Raising a lower bound with dressed operators: 5 electrons in 4 orbitals of SH at 1.80 Å

SH, with its nuclei 1.80 Å apart along z. We keep 5 electrons in 4 localized ROHF/cc-pVTZ orbitals of the doublet, and freeze the other 12. Filled in the mean field: 1 = px(S), 2 = σ(S–H). Half filled: 3 = py(S). Empty: 4 = σ*(S–H).

Let a_p and b_p remove an up and a down electron from orbital p, and E_pq = a_p†a_q + b_p†b_q. Then H = Σ h_pq E_pq + ½ Σ (pq|rs) (E_pq E_rs − δ_qr E_ps) is defined by these rounded integrals, with h_pq = h_qp and (pq|rs) = (qp|rs) = (rs|pq). Any others are set to zero. That can drop small repulsion integrals. With that and the rounding, this H is only a model of the active space. Energies are in millihartree.
h11 = −1953, h22 = −2067, h33 = −1969, h44 = −1683, h24 = −204
(11|11) = 466, (11|22) = 353, (11|33) = 420, (11|44) = 345, (22|22) = 501, (22|33) = 356, (22|44) = 470, (33|33) = 482, (33|44) = 349, (44|44) = 486
(12|12) = 18, (13|13) = 26, (14|14) = 16, (23|23) = 18, (24|24) = 141, (34|34) = 16
(11|24) = 86, (22|24) = −33, (33|24) = 88, (44|24) = −58
(12|14) = 15, (23|34) = 15

E₀ is the lowest energy of this finite-basis H for 5 electrons with total spin 1/2. ⟨H⟩ is linear in the moments γ_pq = ⟨E_pq⟩ and Γ(pq|rs) = ⟨E_pq E_rs⟩ − δ_qr γ_ps, the spin-free one- and two-electron reduced density matrices (RDMs). As H is real, we can take the state to be real, with γ_pq = γ_qp and Γ(pq|rs) = Γ(rs|pq) = Γ(qp|sr). Minimizing ⟨H⟩ over all values of the moments that meet a chosen set of necessary conditions is a semidefinite program, and gives a lower bound (the variational 2-RDM method, or bootstrap).

Our operators are the excitations E_pq, the triplet excitations M_pq = √6 b_p†a_q, the singlet pairs S_pq = b_q a_p + b_p a_q, the triplet pairs T_pq = √6 a_q a_p, the hole pairs S† and T†, and c_p = √2 a_p and c†. The square roots only clear fractions. Averaging a state over all directions of its spin leaves γ and Γ unchanged, so we always do so, for trial states too. Then γ and Γ determine the averages of our operators' products. Normal ordering gives
⟨E_pq†E_rs⟩ = δ_pr γ_qs + Γ(qp|rs)
⟨M_pq†M_rs⟩ = 3δ_pr γ_qs − Γ(qp|rs) − 2Γ(qs|rp)
⟨S_pq†S_rs⟩ = Γ(pr|qs) + Γ(ps|qr)

The N-representability conditions that we impose are:
- Sum rules, two for the number of electrons and one for the total spin: Σ γ_pp = 5, Σ_r Γ(pq|rr) = 4γ_pq and Σ Γ(pq|qp) = −4.
- Box bounds: 0 ≤ γ_pp ≤ 2, 0 ≤ Γ(pp|qq) ≤ 4, and any other γ is within ±1 and Γ within ±2.
- ⟨A†A⟩ ≥ 0 for each single operator A above.
- The square O†O has ⟨O†O⟩ ≥ 0 for every real combination O of the operators in a chosen basis, so that their moment matrix ⟨A†B⟩ is positive semidefinite. It has a block for each type of operator, and the constant 1 counts as type E. Complete blocks give the P (S, T), Q (S†, T†) and G (E, M) conditions.

This H is small enough to diagonalize, so we do that first. To make a trial state, we take the main kets of the exact lowest state, and optimize and round their amplitudes. This trial state, which we don't normalize, gives an upper bound. In its kets, pq creates the singlet pair a_p†b_q† + a_q†b_p†, pp creates a_p†b_p†, and a lone p creates a_p†.
ψ = 100|11 22 3⟩ − 19|11 44 3⟩ + 7|11 34 2⟩ + 2|11 24 3⟩
Its energy is U ≈ −6186.768, and its correlation energy, counted from its first ket, is 29. The orbitals hold 2.00, 1.92, 1.00 and 0.08 electrons. By the gap we mean U minus the lower bound, and by a gain or loss a rise or fall of the lower bound. We also solve with complete blocks beforehand, and use that bound and E₀ to judge our progress and decide when to stop.

We start with these operators in the basis:
Complete blocks: S†, T†
The bound is then −6271.7.

The solver's cost grows with the size of the moment matrix, so here we add dressed operators: fixed combinations of up to 7 terms, each of which takes only one row. To find candidates, we take the matrix that each block would have if it were complete, as 1 − θ times its value at the minimizer plus θ times its value in ψ. We search it for small submatrices with a negative eigenvalue, and round the lowest eigenvectors of the most promising. There are three ways to use each: imposing only its own square, adding it to the basis as one operator, so that it can mix with the others in its block, and adding each of its terms separately. Each way includes the one before. At each step we try each candidate as one operator, and keep the one that gains most. Afterwards we compare the three ways for the winner and a random sample of the others. Choices are made before rounding, and ties or very near ties are broken arbitrarily. Gains, losses and computed bounds follow from the rounded gaps, so a very small gain or loss shows as zero. Moments, matrix entries, weights and other diagnostics are each rounded from unrounded values, so they can disagree in the last digits, or show as zero when small. Numbers are computed in floating point unless they are called proved. Proved bounds are rounded outwards, and the windows between them come from the printed numbers, as do percentages. By the minimizer we mean the optimal moments, taken near their analytic centre if they aren't unique.

The dual solution is a certificate: it writes ⟨H⟩ as the bound plus nonnegative terms, such as weighted squares. A term's slack is its value in ψ, so the slacks add up to the gap and show where the bound, or ψ, falls short. In a tight certificate, an operator's square can therefore have a large weight only if the operator nearly annihilates ψ. A certificate's split into squares isn't unique, so squares that we quote in different places can come from different splits.

Step 1. The gap is 84.9. We try 11 candidates, and show 5.
Slack in each block or other part of the certificate, leaving out any that rounds to zero: single operators 1, S† 36, T† 48.
Terms with most slack, taking at most one from each block: the square of T23† − 0.31 T34† with weight 98 has 48; the square of S24† − 0.53 S22† − 0.33 S44† − 0.12 S11† + … with weight 130 has 23.
The minimizer has Γ(24|44) = 0.48 (0.01 in ψ; coefficient −116 in ⟨H⟩, counting every term with this moment), Γ(22|22) = 1.75, Γ(22|24) = 0.12, Γ(22|44) = 0.05, Γ(24|24) = −0.52, Γ(24|42) = 0.05 and Γ(44|44) = 0.17. For O = S24 − S44 − 0.3 S22,
⟨O†O⟩ = [Γ(22|44) + Γ(24|42)] + 2Γ(44|44) + 0.18Γ(22|22) − 4Γ(24|44) − 1.2Γ(22|24) + 1.2Γ(24|24) = 0.10 + 0.34 + 0.32 − 1.92 − 0.14 − 0.62 = −1.92, against 0.06 in ψ.
θ | O | ⟨O†O⟩ | in ψ | gain from its square | as one operator | as separate terms
0 | E24 − 0.9 E44 + 0.7 E33 + 0.5 E42 − 0.4 E22 | −1.9 | 0.25 | 21.4 | 21.4 | 70.1
0.7 | M24 + M44 − 0.1 M42 | −2.4 | 0.07 | 39.1 | 39.1 | 63.0
0 | S24 − S44 − 0.3 S22 | −1.9 | 0.06 | 70.9 | 70.9 | 76.3
0.7 | S24 − S44 − 0.2 S22 | −1.9 | <0.01 | 76.0 | 76.0 | 76.3
0.7 | S24 − 0.8 S44 | −1.2 | 0.07 | 61.2 | 61.2 | 63.7
We keep S24 − S44 − 0.2 S22. To see why S44 and S22 go together, note that S44|11 44 3⟩ = S22|11 22 3⟩. These kets have amplitudes −19 and 100 in ψ, so they cancel in S44 + 0.19 S22. Its square averages to 0 in ψ, against 0.14 for S44 alone.

Step 2. The gap is 8.91. We try 9 candidates, and show 6.
Slack by part: single operators 3.2, S 0.1, S† 5.6.
Terms with most slack: the square of S23† + 0.26 S34† with weight 57 has 3.0; the square of E34 with weight 50 has 2.4.
The minimizer has Γ(34|34) = −0.14 (0.00 in ψ; coefficient 16 in ⟨H⟩), Γ(33|33) = 0.03 and Γ(44|44) = 0.08. For O = S33 + 0.8 S44,
⟨O†O⟩ = 2Γ(33|33) + 1.28Γ(44|44) + 3.2Γ(34|34) = 0.06 + 0.10 − 0.45 = −0.29, against 0.089 in ψ.
θ | O | ⟨O†O⟩ | in ψ | gain from its square | as one operator | as separate terms
0 | E34 + 0.3 E32 | −0.094 | 0.056 | 1.57 | 1.57 | 1.96
0.7 | E34 + 0.2 E32 + 0.05 E43 | −0.095 | 0.037 | 2.25 | 2.25 | 2.34
0 | M24 + 0.4 M44 − 0.2 M33 − 0.2 M42 | −0.10 | 0.066 | 2.16 | 2.16 | 4.68
0.7 | M24 − 0.2 M42 + 0.2 M44 − 0.1 M33 | −0.082 | 0.0090 | 3.94 | 3.94 | 4.68
0 | S44 + 0.9 S33 + 0.2 S22 | −0.44 | <0.001 | 0.44 | 0.84 | 1.02
0 | S33 + 0.8 S44 | −0.29 | 0.089 | 0.21 | 0.95 | 0.99
We keep M24 − 0.2 M42 + 0.2 M44 − 0.1 M33. Note that M24|11 44 3⟩ = −M42|11 22 3⟩. These kets have amplitudes −19 and 100 in ψ, so they cancel in M24 − 0.19 M42. Its square averages to 0.015 in ψ, against 0.22 for M24 alone.

Step 3. The gap is 4.97. We try 11 candidates, and show 4.
Terms with most slack: the square of S11† + S33† − 0.31 S24† + 0.17 S44† + … with weight 23 has 1.7; the square of T23† + 0.04 T34† with weight 13 has 1.3; the square of M24 − 0.2 M42 + 0.2 M44 − 0.1 M33 with weight 66 has 0.6.
The minimizer has Γ(12|41) = −0.10 (0.02 in ψ; coefficient 30 in ⟨H⟩) and Γ(24|44) = 0.025 (0.005 in ψ; coefficient −116 in ⟨H⟩). For A = M44, B = M24 and C = M11,
⟨A†A⟩ = 3γ44 − 3Γ(44|44) = 0
⟨A†B⟩ = −3Γ(24|44) = −0.075, ⟨B†B⟩ = 3γ44 − 2Γ(22|44) − Γ(24|42) = 0.16
⟨A†C⟩ = −Γ(11|44) − 2Γ(14|41) = 0.06, ⟨B†C⟩ = −Γ(11|24) − 2Γ(12|41) = 0.23, ⟨C†C⟩ = 3γ11 − 3Γ(11|11) = 0.70
So O = A + 0.6B − 0.3C has ⟨O†O⟩ = −0.088, against 0.083 in ψ.
θ | O | ⟨O†O⟩ | in ψ | gain from its square | as one operator | as separate terms
0 | E14 + 0.5 E12 | −0.082 | 0 | 0.39 | 0.39 | 0.39
0 | M44 + 0.6 M24 − 0.3 M11 | −0.088 | 0.083 | 0.41 | 2.07 | 2.53
0 | M24 + 0.9 M44 − 0.3 M11 − 0.1 M42 | −0.15 | 0.065 | 0.98 | 2.23 | 2.69
0 | S44 − 0.4 S24 + 0.2 S33 + 0.1 S11 + 0.1 S22 | −0.066 | 0.067 | 0.12 | 0.87 | 1.11
We keep M24 + 0.9 M44 − 0.3 M11 − 0.1 M42.

Step 4. The gap is 2.738. We try 9 candidates, and show 5.
Slack by part: single operators 0.25, M 0.58, S 0.05, S† 1.74, T† 0.12.
The minimizer has γ24 = −0.047 (−0.023 in ψ; coefficient −408 in ⟨H⟩), Γ(14|14) = −0.11 (0.00 in ψ; coefficient 16 in ⟨H⟩), γ44 = 0.061 (0.077 in ψ), γ11 = 1.96, γ22 = 1.958, Γ(12|14) = 0.00, Γ(12|21) = −1.938, Γ(12|41) = 0.016 and Γ(14|41) = −0.061. For O = E14 + 0.7 E12 + 0.1 E41,
⟨O†O⟩ = [γ44 + Γ(14|41)] + 0.49[γ22 + Γ(12|21)] + 0.01[γ11 + Γ(14|41)] + 1.4[γ24 + Γ(12|41)] + 0.2Γ(14|14) + 0.14Γ(12|14) = 0.000 + 0.010 + 0.019 − 0.043 − 0.022 + 0.000 = −0.036, against 0.019 in ψ.
θ | O | ⟨O†O⟩ | in ψ | gain from its square | as one operator | as separate terms
0 | E14 + 0.7 E12 + 0.1 E41 | −0.036 | 0.019 | 0.099 | 0.099 | 0.113
0 | M34 − 0.1 M43 | −0.038 | 0.13 | 0.103 | 0.103 | 0.103
0.7 | M24 − 0.17 M42 − 0.08 M33 | −0.026 | 0.0042 | 0.121 | 0.153 | 0.460
0.7 | S44 + 0.7 S33 + 0.2 S22 | −0.30 | <0.001 | 0.159 | 0.562 | 0.662
0 | S44 + 0.1 S22 | −0.044 | 0.031 | 0.069 | 0.157 | 0.230
We keep S44 + 0.7 S33 + 0.2 S22. Since S44 takes an electron from the nearly empty σ*(S–H), it nearly annihilates ψ, and its square averages to only 0.14 there.

Step 5. The gap is 2.176. We try 8 candidates, and show 4.
The minimizer has Γ(12|41) = −0.12 (0.02 in ψ; coefficient 30 in ⟨H⟩), γ22 = 1.88, γ24 = 0.00, γ44 = 0.12, Γ(12|21) = −1.82 and Γ(14|41) = −0.12. For O = E14 + 0.8 E12,
⟨O†O⟩ = [γ44 + Γ(14|41)] + 0.64[γ22 + Γ(12|21)] + 1.6[γ24 + Γ(12|41)] = 0.000 + 0.038 − 0.192 = −0.154, against 0 in ψ.
θ | O | ⟨O†O⟩ | in ψ | gain from its square | as one operator | as separate terms
0 | E14 + 0.8 E12 | −0.15 | 0 | 0.396 | 0.396 | 0.396
0 | E24 + 0.5 E33 − 0.3 E11 + 0.3 E42 | −0.13 | 0.040 | 0.207 | 0.207 | 0.378
0.7 | M24 − 0.3 M11 − 0.2 M42 − 0.07 M33 | −0.034 | 0.0031 | 0.248 | 0.364 | 0.438
0 | S44 + 0.25 S22 + 0.05 S11 | −0.012 | 0.024 | 0.025 | 0.142 | 0.282
We keep E14 + 0.8 E12. Since E12 puts an electron into the nearly full px(S), it nearly annihilates ψ, and its square averages to about 0 there.

With 5 dressed operators, the bound is −6188.548 and the gap is 1.780. We stop here, because the gap meets our target of 1.838. We did try 12 more candidates, which would have gained up to 0.124, but we leave them out. The operators' squares alone would leave a gap of 3.79, and their separate terms (11 operators) would leave 1.674.
For comparison, a greedy search with up to 5 plain operators picks these, with the gap after each: S24 and S44 → 21.21; S22 → 8.64; E32 and E34 → 6.75.

Completing every block, which gives all of P, Q and G, would leave a gap of 1.396. Adding the T1 and T2 conditions as well, ⟨O†O + OO†⟩ ≥ 0 for every cubic O, would leave 0.292.

The sum-of-squares certificate for the conditions that we chose, rounded to rational numbers and verified in exact arithmetic, proves E₀ ≥ −6188.548. These are some of its main squares:
weight | operator | slack
218 | S24† − 0.24 S22† − 0.06 S44† + 0.05 S33† + … | 0.002
96 | M24 + 0.31 M44 − 0.18 M42 − 0.08 M33 + … | 0.58
56 | S33† + 0.11 S22† + 0.11 S11† + 0.03 S44† | 0.02
53 | S11† + 0.11 S22† + 0.08 S44† | 0.74
12 | S23† + 0.15 S34† | 0.38
0.84 | S22† + 0.2 S44† | 0.001
Note that S22†|11 44 3⟩ = S44†|11 22 3⟩. These kets have amplitudes −19 and 100 in ψ, so they cancel in S22† + 0.19 S44†. Its square averages to 0 in ψ, against 0.14 for S22† alone.

With the trial state, we have proved −6188.548 ≤ E₀ ≤ −6186.767, a window of 1.781, or 6.1% of ψ's correlation energy. Our earlier diagonalization gave E₀ ≈ −6187.026, so the lower bound is off by 1.522 and the upper by 0.259.